The second electron miniband of a CdTe/CdMgTe superlattice with four layers in 9.2 nm

At zero in-plane momentum, an electron's envelope u(z) has H = −(d/dz) p (d/dz) + V, with p = (38.1/m) meV nm² for a relative mass m. These model layers repeat without end:

layer | material | d (nm) | V (meV) | m
1 | Cd0.7Mg0.3Te | 1.5 | 360 | 0.12
2 | CdTe | 3.5 | 0 | 0.1
3 | Cd0.7Mg0.3Te | 1.2 | 360 | 0.12
4 | CdTe | 3 | 0 | 0.1

Enclose miniband 2 for all Bloch vectors, in meV.

All bounds are rounded outwards (lower ones down, upper ones up). Widths, gaps and percentages come from the printed bounds.

A free (Neumann) cut lets u jump, so it can only lower the levels. A hard (Dirichlet) one forces u = 0, and can only raise them. Neither leaves any dependence on the Bloch vector. Cutting all four interfaces leaves boxes with levels V + p(jπ/d)², from j = 0 if free and j = 1 if hard. Here p ≈ 317.50, 381.00, 317.50, 381.00 and pπ²/d² ≈ 1392.7, 306.96, 2176.1, 417.81. Rounded outwards, the free levels start 0, 0, 306 and the hard ones 307, 418, 1228.

Cutting through the middles of layers 1 and 3 leaves two wells.

between layers | lowest free levels ≥ | lowest hard levels ≤
1 and 3 | 75.7, 329.6 | 158.2, 637.2
3 and 1 | 88.3, 389.9 | 196.6, 793.1

Sorted, these put miniband 2 in [88.3, 196.6] and miniband 3 above 329.6, which proves a gap between them.

Each level is certified by a count. A layer's solution with end values u and w gives ⟨H − E⟩ = a(u² + w²) − 2buw, where q = √(|E − V|/p), a = pq cot qd and b = pq/sin qd (hyperbolic if E < V). Adding these forms gives an exact Schur complement, a cyclic matrix in which neighbouring interfaces couple by −b (the last by +b if u is antiperiodic). So the levels below E number Σ ⌊qd/π⌋, over layers with E > V, plus that matrix's negative pivots (Wittrick–Williams).

By Floquet theory the bottom of miniband 2 is the second antiperiodic level. At E = 127.5, with p and q unrounded in the later columns:

layer | E − V | q | qd | a | b
1 | −232.5 | 0.8557 | 1.284 | 316.868 | 163.054
2 | 127.5 | 0.5785 | 2.025 | −107.530 | 245.235
3 | −232.5 | 0.8557 | 1.027 | 351.640 | 223.230
4 | 127.5 | 0.5785 | 1.735 | −36.623 | 223.425

From the interface before layer 1, the diagonal is 280.245, 209.338, 244.110, 315.017 and the corner entry 223.425. These rounded entries have pivots 280, 114, −281, 0.12, of the same signs as the exact ones, so the count is 0 + 1 = 1 and the bottom is above 127.5.

The top of miniband 2 is the second periodic level. At E = 177.8:

layer | E − V | q | qd | a | b
1 | −182.2 | 0.7575 | 1.136 | 295.78 | 172.15
2 | 177.8 | 0.6831 | 2.391 | −279.03 | 381.57
3 | −182.2 | 0.7575 | 0.909 | 333.74 | 231.37
4 | 177.8 | 0.6831 | 2.049 | −135.04 | 293.22

From the interface before layer 1, the diagonal is 160.74, 16.75, 54.71, 198.70 and the corner entry −293.22. These rounded entries have pivots 161, −168, 923, −1.0, of the same signs as the exact ones, so the count is 0 + 2 = 2 and the top is below 177.8.

Bisecting on the same count gives the levels for each choice of cut:

cut at | bottom ≥ | top ≤ | excess over the last row's width | time
every interface | 0 | 418 | 732% | –
every barrier | 88.3 | 196.6 | 116% | 0.2 s
middle of layer 1 only | 124.1 | 179.2 | 9.7% | 54 ms on average
middle of layer 2 only | 108 | 355 | 392% | –
middle of layer 3 only | 113.4 | 180.2 | 33% | –
middle of layer 4 only | 126 | 355 | 356% | –
no cut | 127.51 | 177.74 | – | 49 ms

The free cut in layer 3 loses about 14 at the bottom. Adding γu² just after it and subtracting γu² just before it changes nothing in the uncut crystal, but makes the bound 125.05 at γ = 190, 127.51 at γ = 390 and 125.53 at γ = 770 meV nm. These γ are chosen from the uncut crystal's edge state, as about half, once and twice its p(du/dz)/u ≈ 386 there.

With no cut, the bottom is also at most 127.52 and the top at least 177.73, so the width lies in [50.21, 50.23]. Miniband 1 ends in [106.64, 106.65], so the gap below lies in [20.86, 20.88]. Miniband 3 starts in [355.02, 355.03], so the gap above lies in [177.28, 177.30].